Seven strictly correlated electrons in a dome-shaped dot with a dome-shaped core

In the continuous plane, seven electrons have a density ρ that is the sum of a part ∝ (1 − r²/4) for r < 2, holding 0.5, and a part ∝ (1 − r²/16)² for r < 4, holding 6.5. Pairs at distance d repel with w = 1/√(d² + 1). V is the least mean repulsion of any plan, a joint distribution of the 7 positions with density ρ.

Bounds on V are rounded outwards (lower ones down, upper ones up), and percentages come from the printed numbers unless stated otherwise.

A first bound uses only ∫r²ρ = 0.5·(4/3) + 6.5·4 = 80/3. As Σ_{i<j} d² = 7Σ|r_i|² − |Σr_i|², the mean d² of the 21 pairs is at most (1/3)·(80/3) ≈ 8.89, and since w is falling and convex in d², V is at least 21 times w at that d²: V ≥ 6.67.

Upper bounds. The mean number N(r) within r is 1, 2, … at r = 0.847, 1.24, 1.57, 1.91, 2.28, 2.73. Cut ρ into 1400 thin annuli of equal weight, deal them into 200 equally likely configurations, optimize each one's angles and rotate it at random. Placing electrons at N(r) = t, 1 + t, 2 + t, … for 0 < t < 1 gives V ≤ 7.7989, the zigzag t, 2 − t, 2 + t, 4 − t, 4 + t, … gives 7.7756, and annealing the deal gives 7.7719 (2 s).

Lower bounds. Suppose w ≥ g = u(r) + u(r′) + Σ_{l≤L} K_l(r, r′) cos lθ at all radii and mutual angles θ, where each kernel K_l is positive semidefinite. Summed over all pairs and self-pairs, its term is a sum of squared multipole moments, which average at least those of ρ (zero for l > 0). So V ≥ 6∫ρu + ½∬ρρK₀ − ½Σ∫ρK_l(r, r). A semidefinite program finds g in 18 radial splines, and interval arithmetic checks it everywhere, lowering it slightly where needed. Gaps to the best plan are relative to its repulsion:
L | unknowns | V ≥ | gap | time | g at r = r′ = 1.7
0 | 171 | 6.1561 | 21% | 5 s | 0.282
1 | 342 | 7.4133 | 4.6% | 4 s | 0.381 + 0.130 cos θ
2 | 513 | 7.7074 | 0.83% | 4 s | 0.424 + 0.184 cos θ + 0.043 cos 2θ
3 | 684 | 7.7634 | 0.11% | 7 s | 0.444 + 0.214 cos θ + 0.064 cos 2θ + 0.014 cos 3θ
4 | 855 | 7.7668 | 0.066% | 8 s | 0.451 + 0.224 cos θ + 0.071 cos 2θ + 0.019 cos 3θ + 0.003 cos 4θ
6 | 1197 | 7.7671 | 0.062% | 9 s | 0.451 + 0.224 cos θ + 0.072 cos 2θ + 0.019 cos 3θ + 0.003 cos 4θ
Terms of g under 0.0005 in size are left out.

So 7.7671 ≤ V ≤ 7.7719. What follows is uncertified. In the best plan, multipole fluctuations account for 6% of the unrounded gap (l = 0), 19% (l = 1), 9% (l = 2), 10% (l = 3) and 8% (l = 4). The rest is any other l, w − g on the plan's pairs, and discretization.

The bound's derivative approximates the Kantorovich potential v = δV/δρ; a trap −v would balance the repulsion. The last three columns are averages over the best plan, for an electron at r and for the count within r:
r | N(r) | ρ | v − v(3.3) | outward force | distance to nearest neighbour | count's variance
0.37 | 0.20 | 0.46 | 1.42 | 0.19 | 1.5 | 0.16
0.65 | 0.60 | 0.44 | 1.35 | 0.29 | 1.6 | 0.24
0.95 | 1.24 | 0.41 | 1.25 | 0.41 | 1.5 | 0.18
1.2 | 1.90 | 0.37 | 1.13 | 0.52 | 1.6 | 0.15
1.4 | 2.48 | 0.34 | 1.02 | 0.57 | 1.6 | 0.25
1.6 | 3.08 | 0.30 | 0.908 | 0.60 | 1.5 | 0.08
1.8 | 3.69 | 0.26 | 0.787 | 0.61 | 1.7 | 0.22
2.1 | 4.53 | 0.20 | 0.606 | 0.59 | 1.8 | 0.36
2.3 | 5.05 | 0.17 | 0.491 | 0.56 | 2.0 | 0.49
2.6 | 5.75 | 0.13 | 0.327 | 0.52 | 2.0 | 0.19
3 | 6.46 | 0.074 | 0.131 | 0.46 | 2.2 | 0.25
3.3 | 6.79 | 0.040 | 0 | 0.42 | 2.4 | 0.17

How closely the rounded series for g follow w at r = r′ = 1.7 (rounded and not yet lowered, they can slightly exceed it):
θ | w | L = 1 | L = 2 | L = 4 | L = 6
15° | 0.914 | 0.507 | 0.639 | 0.744 | 0.745
30° | 0.751 | 0.494 | 0.605 | 0.679 | 0.679
45° | 0.609 | 0.473 | 0.554 | 0.593 | 0.593
60° | 0.507 | 0.446 | 0.495 | 0.507 | 0.507
75° | 0.435 | 0.415 | 0.434 | 0.436 | 0.435
90° | 0.384 | 0.381 | 0.381 | 0.383 | 0.382
105° | 0.348 | 0.347 | 0.339 | 0.346 | 0.346
120° | 0.322 | 0.316 | 0.311 | 0.321 | 0.321
150° | 0.291 | 0.268 | 0.286 | 0.291 | 0.292
180° | 0.282 | 0.251 | 0.283 | 0.282 | 0.283

Each program's dual is a relaxed pair distribution. In any plan 7 + 2⟨Σ_{i<j} cos lθ⟩ is a mean square, but these distributions need to keep it nonnegative only for l ≤ L:
l | L = 1 | L = 2 | L = 4 | L = 6 | plan
1 | 0.4 | 0.2 | 0.1 | 0.1 | 0.1
2 | −29 | 1.4 | 1.8 | 1.8 | 2.0
3 | 25 | −21 | 0.8 | 0.8 | 0.5
4 | 30 | 30 | 1.0 | 1.1 | 2.7
5 | −15 | 7 | 15 | 17 | 17
6 | −2.9 | 18 | 8 | 9 | 8

Some of the plan's configurations, as radii and angles from the outermost, with their repulsion before rounding:
2.8 at 0°, 2.4 at 102°, 2.3 at 235°, 1.7 at 166°, 1.5 at 301°, 1.1 at 47°, 0.26 at 217°: repulsion 7.85
3.4 at 0°, 2.2 at 162°, 2.1 at 236°, 1.8 at 93°, 1.4 at 301°, 1.1 at 27°, 0.46 at 185°: repulsion 7.76
3.2 at 0°, 2.5 at 161°, 2.1 at 237°, 1.8 at 93°, 1.4 at 301°, 1.0 at 27°, 0.59 at 181°: repulsion 7.76
3.0 at 0°, 2.6 at 158°, 2.2 at 237°, 1.7 at 90°, 1.4 at 299°, 0.95 at 26°, 0.70 at 182°: repulsion 7.77
2.8 at 0°, 2.7 at 161°, 2.3 at 243°, 1.7 at 95°, 1.3 at 302°, 0.97 at 33°, 0.80 at 188°: repulsion 7.75